Six neutrons in the 0h11/2 shell with pairing and a quadrupole force: bounds on the lowest I = 13 level

Six neutrons occupy one j = 11/2 orbit, a finite basis of 12 states, as in the simplest model of ¹²⁶Sn on a ¹²⁰Sn core. In MeV,
H = −3 n₀ − 0.76 n₂ − 0.27 n₄ + 0.26 n₆ + 0.51 n₈ + 0.05 n₁₀,
where n_J counts the pairs of angular momentum J = 0, 2, …, 10. The pair energies are those of a quadrupole–quadrupole attraction, rounded, with a further 2 MeV of attraction for J = 0. Bound E, the lowest of the two levels with total spin I = 13.

Bounds are rounded outwards (lower ones down, upper ones up), and the certificate's collected terms down. Gaps and percentages come from the printed numbers.

⟨H⟩ depends only on the mean n_J ≥ 0, so minimizing it under any conditions that every state obeys bounds E from below. There are 6·5/2 = 15 pairs, so E ≥ 15·(−3) = −45. Written as a sum over pairs, I² fixes X = 6 n₂ + 20 n₄ + 42 n₆ + 72 n₈ + 110 n₁₀ at I(I + 1) + 6·4·j(j + 1) = 182 + 858 = 1040. These sum rules give −16.17, at n₀ = 61/11 and n₁₀ = 104/11.

The square of the rank-k multipole operator (k = 2, …, 11) can't be negative. Recoupled into pairs, it is G_k = 6 + 2 Σ R_k(J) n_J ≥ 0, with R_k(J) = −12{11/2 11/2 J; 11/2 11/2 k} (a 6j symbol). With v particles unpaired (the seniority), the quasi-spin Casimir gives n₀ = (6 − v)(8 − v)/24. The levels divide into 1 with v = 4 and 1 with v = 6, so n₀ ≤ 1/3.

Of these 11 inequalities the minimum violates six. Each step imposes the violated one that raises the bound most. Only the closest runners-up are named, and bounds come from the unrounded minima.
1. Imposing n₀ ≤ 1/3 gives E ≥ −4.74, at n₀ = 1/3, n₂ = 215/39 and n₁₀ = 119/13. In its place, G₃ (which was −13) would give −4.99, G₅ (which was −11) would give −6.42 and G₁₁ (which was −5.1) would give −7.47.
2. G₃ = 6 − (6006 n₀ + 3198 n₂ − 1058 n₄ − 2730 n₆ + 294 n₈ + 2574 n₁₀)/3003 is −8.38 there. Imposing G₃ ≥ 0 gives E ≥ −2.44, at n₀ = 1/3, n₂ ≈ 0.291, n₄ ≈ 6.03 and n₁₀ ≈ 8.34. In its place, G₁₁ (which was −1.3) would give −4.00 and G₅ (which was −0.68) would give −4.44.
3. G₄ = 6 + (6006 n₀ + 1614 n₂ − 2593 n₄ − 525 n₆ + 2373 n₈ − 2871 n₁₀)/3003 is −6.36 there. Imposing G₄ ≥ 0 gives E ≥ −1.48, at n₀ = 1/3, n₂ ≈ 2.62, n₄ ≈ 0.0164, n₆ ≈ 4.40 and n₁₀ ≈ 7.63.
4. G₅ = 6 − (14586 n₀ − 102 n₂ − 5695 n₄ + 4953 n₆ − 2445 n₈ + 4851 n₁₀)/7293 is −2.68 there. Imposing G₅ ≥ 0 gives E ≥ −1.22, at n₀ = 1/3, n₂ ≈ 2.01, n₄ ≈ 1.37, n₆ ≈ 2.92, n₈ ≈ 1.11 and n₁₀ ≈ 7.25.
Now all 11 hold. For a certificate, subtract the conditions with rounded multipliers, collect terms, and give all 15 pairs the lowest coefficient:
H ≥ H − 1.945 (1/3 − n₀) − 0.4395 G₃ − 0.262 G₄ − 0.09875 G₅ − 0.01132 (X − 1040)
≥ 6.3229 − 0.5025 n₀ − 0.5021 n₂ − 0.5022 n₄ − 0.5022 n₆ − 0.5022 n₈ − 0.5024 n₁₀
≥ 6.3229 − 15·0.5025 ≥ −1.22.
Leaving out one group at a time, the linear program falls to −4.74 without the odd-rank G_k, to −3.14 without seniority and to −2.44 without the even-rank G_k.

Trial states in this sector bound E from above. The best I = 13 vector in 7 determinants (6 ms), with n_J ≈ 0.33, 0.47, 2.11, 3.01, 3.40, 5.67, gives E ≤ 0.88. (The state of seniority 4 does as well, to two decimals.) (A state of greatest G₂ does as well, to two decimals.) The best vector's excess of 2.10 MeV over −1.22 comes from the certificate's terms (multiplier times value in the unrounded state), led by 0.4395·3.12 for G₃ (65%), 0.262·1.83 for G₄ (23%) and 0.09875·2.31 for G₅ (11%). The other 1% is rounding and smaller terms.

For O of the form a†a†a† (T1) or a†a†a (T2), the three-body terms of O†O + OO† ≥ 0 cancel, which leaves 28 matrix conditions on the n_J, of size ≤ 6. Step 4 violates 14, above all T2 at rank 5/2. That one implies 2 n₀ + 38 n₂ + 31 n₄ + 13 n₆ + 162 n₈ − 102 n₁₀ ≥ 0, where step 4 has −402, and this cut alone gives −0.73. With all 28, a minimum (uncertified) has n_J ≈ 0.33, 1.29, 1.89, 2.15, 3.22, 6.11.
conditions | E ≥ | gap | time
sum rules | −16.17 | 486% | <1 ms
linear program | −1.22 | 60% | 1 ms
+ T1 | −0.54 | 40% | 20 ms
+ T2 | 0.01 | 25% | 40 ms
Gaps to the upper bound are shares of the 3.51 MeV spread of the pair energies. So 0.01 ≤ E ≤ 0.88 MeV, with the lower bound from the T2 row, whose own certificate isn't printed.

Adding ⟨H⟩ ≤ 0.88 and extremizing each n_J encloses its mean in the true lowest state.
J | linear program | + T1, T2
0 | 0.00 to 0.34 | 0.00 to 0.34
2 | 0.00 to 2.93 | 0.34 to 1.89
4 | 0.00 to 4.48 | 0.96 to 2.88
6 | 0.00 to 4.82 | 1.68 to 3.65
8 | 0.99 to 6.22 | 2.98 to 4.60
10 | 4.87 to 7.29 | 5.27 to 6.13